Quantum bond vibrations in m-xylylene, C₈H₈

In a Su–Schrieffer–Heeger model without Coulomb terms, 8 π electrons in all, each of spin ½, move on 8 carbon atoms, bonded along 1–2–3–4–5, 2–8–7–6–4. The one-electron matrix h has −t on each of the 8 bonds, and each t is the coordinate of its own untruncated oscillator, with the potential (t − 1)²/κ and the quantum ω. In units of an unstrained bond's hopping, κ = 0.5 and ω = 0.05. Enclose the ground energy E, counted from the free oscillators' zero-point energy.

Bounds are rounded outwards (lower ones down, upper ones up), and both terms of a bond's energy are rounded so as to lower it. The tables' gaps come from the printed numbers.

At t = 1, det(x + h) = x²(x² − 2)(x⁴ − 6x² + 6). The occupied Hückel levels are −2.175, −1.414, −1.126, 0, which before rounding give −9.431. A Lewis structure that doubles 2–8, 4–5, 6–7, at t = 1.5, gives E ≤ −3·2.5 = −7.5.

At any geometry the electrons' energy is at least −tr|X|, with X = h − μ, and tr|X| ≤ tr(A + XA⁻¹X)/2 for every matrix A > 0. That is quadratic in the t's, so H lies above a set of softened harmonic oscillators. For μ = 0 and a diagonal A, each atom adds −A/2. A bond gains −ct², with c the mean of 1/A on its two atoms, and its ground energy is −c/(1 − κc) + (ω/2)(√(1 − κc) − 1).
A = 1.9, as in McClelland's bound, gives E ≥ −8·0.95 − 8(0.7143 + 0.0036) = −13.3432. Better, take A = 1.4 on the two atoms with one bond, 1.9 on the four atoms with two bonds and 2.3 on the two atoms with three bonds:
two bonds of type 1–3: c = 185/322, 1 − κc = 459/644, energy −0.8062 − 0.0039
two bonds of type 2–2: c = 10/19, 1 − κc = 14/19, energy −0.7143 − 0.0036
four bonds of type 2–3: c = 210/437, 1 − κc = 332/437, energy −0.6326 − 0.0033
So E ≥ −(2·1.4 + 4·1.9 + 2·2.3)/2 − 2·0.8101 − 2·0.7179 − 4·0.6359 = −13.0996.

From above, relaxing the bonds to t = 1 + κp, with p the bond order, moves the levels to −2.80, −1.82, −1.51, 0, at an elastic cost of 1.413. From the unrounded levels, that determinant gives E ≤ −10.841, and mixing in states with one phonon and one electron–hole pair gives E ≤ −10.853 (10 ms). The unrounded levels' HOMO–LUMO gap stays at 0. The tables give upper minus lower bound relative to the upper bound's gain over Hückel, here 1.422. The choice A = |X|, with μ at the Fermi level, makes the inequality exact at one geometry. The first two rows are worked above, and the last bound is a separate certificate with a full matrix A.
A | E ≥ | gap
a number | −13.3432 | 175%
by number of bonds | −13.0996 | 158%
|X| with every t ≈ 1.29 | no bound: A is singular | undefined
|X| at the relaxed geometry | no bound: A is singular | undefined
optimized (40 ms) | −11.179 | 23%

The optimized A leaves frequencies of 0.08, 0.11, 0.47, 0.68, 0.68, 0.85, 0.87, 0.88 times ω. Against the determinant it loses 0.338, 75% of that in the potential's minimum and 25% in zero-point energy, while the phonon admixture gains 0.012. Uncertified:
bonds | relaxed t | mean t in the lower bound
1–2, 4–5 | 1.32 | 1.32
2–3, 3–4 | 1.27 | 1.27
2–8, 4–6 | 1.24 | 1.24
6–7, 7–8 | 1.34 | 1.34

one change | range of relaxed t | E ≥, relaxed A | E ≥, optimized A | E ≤ | gap
ω = 0.03 | as above | singular | −11.145 | −10.848 | 21%
ω = 0.3 | as above | singular | −11.532 | −10.907 | 42%
ω = 0.5 | as above | singular | −11.757 | −10.943 | 54%
ω = 1 | as above | singular | −12.228 | −11.012 | 77%
κ = 0.1 | 1.05 to 1.07 | singular | −9.816 | −9.715 | 36%
κ = 0.2 | 1.10 to 1.14 | singular | −10.158 | −10.000 | 28%
κ = 0.3 | 1.15 to 1.20 | singular | −10.497 | −10.284 | 25%
κ = 1.2 | 1.55 to 1.82 | singular | −13.618 | −12.847 | 23%
κ = 1.5 | 1.68 to 2.03 | singular | −14.690 | −13.703 | 23%